19 free fermions in a polyomino of 15 squares

· · A · · ·
· · B C · ·
· D E F · ·
G H I J K L
M N · O · ·

A to O are unit squares. Spinless fermions fill the lowest 19 levels λₙ of the continuum −∇² in their union, which has hard walls. Bound each level and the total energy. Which level is sin πx sin πy?

Bounds are rounded outwards (lower ones down, upper ones up). Gaps and percentages come from the printed bounds.

With area 15, the Li–Yau bound on the sum is 2π×19²/15 ≥ 151.2. Cutting the region into rectangles, and freeing each side that isn't entirely wall, lowers every level. A rectangle's levels are π² times the sum of (half-waves/length)² along x and y:

piece | size | hard on | levels/π²
A | 1×1 | left, right, top | 1 + (1/2)² = 5/4; too high: 1 + (3/2)² = 13/4
BC | 2×1 | left, right | (1/2)² + 0 = 1/4; 1 + 0 = 1; (1/2)² + 1 = 5/4; too high: 1 + 1 = 2
DEF | 3×1 | left, right | (1/3)² + 0 = 1/9; (2/3)² + 0 = 4/9; 1 + 0 = 1; (1/3)² + 1 = 10/9; too high: (2/3)² + 1 = 13/9
GHIJ | 4×1 | left | (1/8)² + 0 = 1/64; (3/8)² + 0 = 9/64; (5/8)² + 0 = 25/64; (7/8)² + 0 = 49/64; (1/8)² + 1 = 65/64; (3/8)² + 1 = 73/64; (9/8)² + 0 = 81/64; too high: (5/8)² + 1 = 89/64
KL | 2×1 | right, bottom, top | (1/4)² + 1 = 17/16; too high: (3/4)² + 1 = 25/16
MN | 2×1 | left, right, bottom | (1/2)² + (1/2)² = 1/2; 1 + (1/2)² = 5/4; too high: (1/2)² + (3/2)² = 5/2
O | 1×1 | left, right, bottom | 1 + (1/2)² = 5/4; too high: 1 + (3/2)² = 13/4

Hard partitions raise every level:

piece | size | levels/π²
A, D, O | 1×1 | 1 + 1 = 2; too high: 1 + 2² = 5
BCEFIJ | 2×3 | (1/2)² + (1/3)² = 13/36; (1/2)² + (2/3)² = 25/36; 1 + (1/3)² = 10/9; (1/2)² + 1 = 5/4; 1 + (2/3)² = 13/9; 1 + 1 = 2; (1/2)² + (4/3)² = 73/36; (3/2)² + (1/3)² = 85/36; too high: (3/2)² + (2/3)² = 97/36
GHMN | 2×2 | (1/2)² + (1/2)² = 1/2; (1/2)² + 1 = 5/4; 1 + (1/2)² = 5/4; 1 + 1 = 2; (1/2)² + (3/2)² = 5/2; (3/2)² + (1/2)² = 5/2; too high: 1 + (3/2)² = 13/4
KL | 2×1 | (1/2)² + 1 = 5/4; 1 + 1 = 2; too high: (3/2)² + 1 = 13/4

Crouzeix–Raviart levels μₙ on triangles of diameter at most h give 1/λₙ ≤ 1/μₙ + (0.1893h)² (Liu). This proves λ₂₃ ≥ 26.2, which lets the Lehmann–Goerisch method turn 22 piecewise polynomial Ritz functions into lower bounds. Level by level, there are four lower bounds and two upper ones:

n | ≥ cut | ≥ enclosing 6×5 box | ≥ Liu | ≥ Lehmann | ≤ Ritz | ≤ partitioned
1 | 0.15 | 0.66 | 2.46 | 2.48840 | 2.48842 | 3.57
2 | 1.09 | 1.49 | 4.08 | 4.13293 | 4.13296 | 4.94
3 | 1.38 | 1.85 | 5.60 | 5.67302 | 5.67305 | 6.86
4 | 2.46 | 2.67 | 6.13 | 6.20786 | 6.20789 | 10.97
5 | 3.85 | 2.86 | 9.03 | 9.17425 | 9.17430 | 12.34
6 | 4.38 | 3.82 | 10.07 | 10.21182 | 10.21187 | 12.34
7 | 4.93 | 4.04 | 10.42 | 10.58213 | 10.58219 | 12.34
8 | 7.55 | 4.64 | 11.71 | 11.86684 | 11.86690 | 12.34
9 | 9.86 | 4.78 | 12.17 | 12.32709 | 12.32715 | 14.26
10 | 9.86 | 5.96 | 12.67 | 12.84144 | 12.84149 | 19.74
11 | 10.02 | 6.02 | 13.20 | 13.40360 | 13.40367 | 19.74
12 | 10.48 | 6.59 | 15.32 | 15.58431 | 15.58440 | 19.74
13 | 10.96 | 7.24 | 15.64 | 15.92020 | 15.92031 | 19.74
14 | 11.25 | 7.41 | 16.57 | 16.84403 | 16.84414 | 19.74
15 | 12.33 | 7.93 | 18.80 | 19.19088 | 19.19123 | 19.74
16 | 12.33 | 8.43 | 19.08 | 19.44423 | 19.44440 | 20.02
17 | 12.33 | 8.78 | 19.35 | 19.73919 | 19.73922 | 23.31
18 | 12.33 | 10.14 | 21.14 | 21.62113 | 21.62204 | 24.68
19 | 12.49 | 10.26 | 22.23 | 22.73135 | 22.73413 | 24.68

Below, bracketing sums the cut and partitioned columns, and the finer Liu row and the last row sum theirs. The other rows are separate runs. Rows with a polynomial degree use Lehmann–Goerisch and Ritz, on meshes that are plain or graded towards the re-entrant corners. Liu's totals are compared with the last upper bound.

method | size | total ≥ | total ≤ | gap/upper | time
bracketing | 7 and 6 pieces | 150 | 302 | 50% | –
Liu, h = 0.50 | 336 edges | 200.1 | – | 20% | 50 ms
Liu, h = 0.13 | 5664 edges | 245.6 | – | 1.8% | 0.8 s
degree 2 | 97 functions | no bound, as Ritz value 22 is 29.61 | 275.6 | – | 8 ms
degree 3 | 235 functions | 241 | 252 | 4.4% | 30 ms
degree 3, graded | 949 functions | 248.0 | 250.5 | 1.0% | 0.1 s
degree 5, graded | 4751 functions | 249.9847 | 249.9898 | 0.0020% | 0.4 s

The function sin πx sin πy vanishes on every grid line, so 2π² = 19.739… is an exact level. Only the enclosure of λ₁₇ contains it, so it is that level, and simple. It has 15 nodal domains, where Courant's theorem allows 17.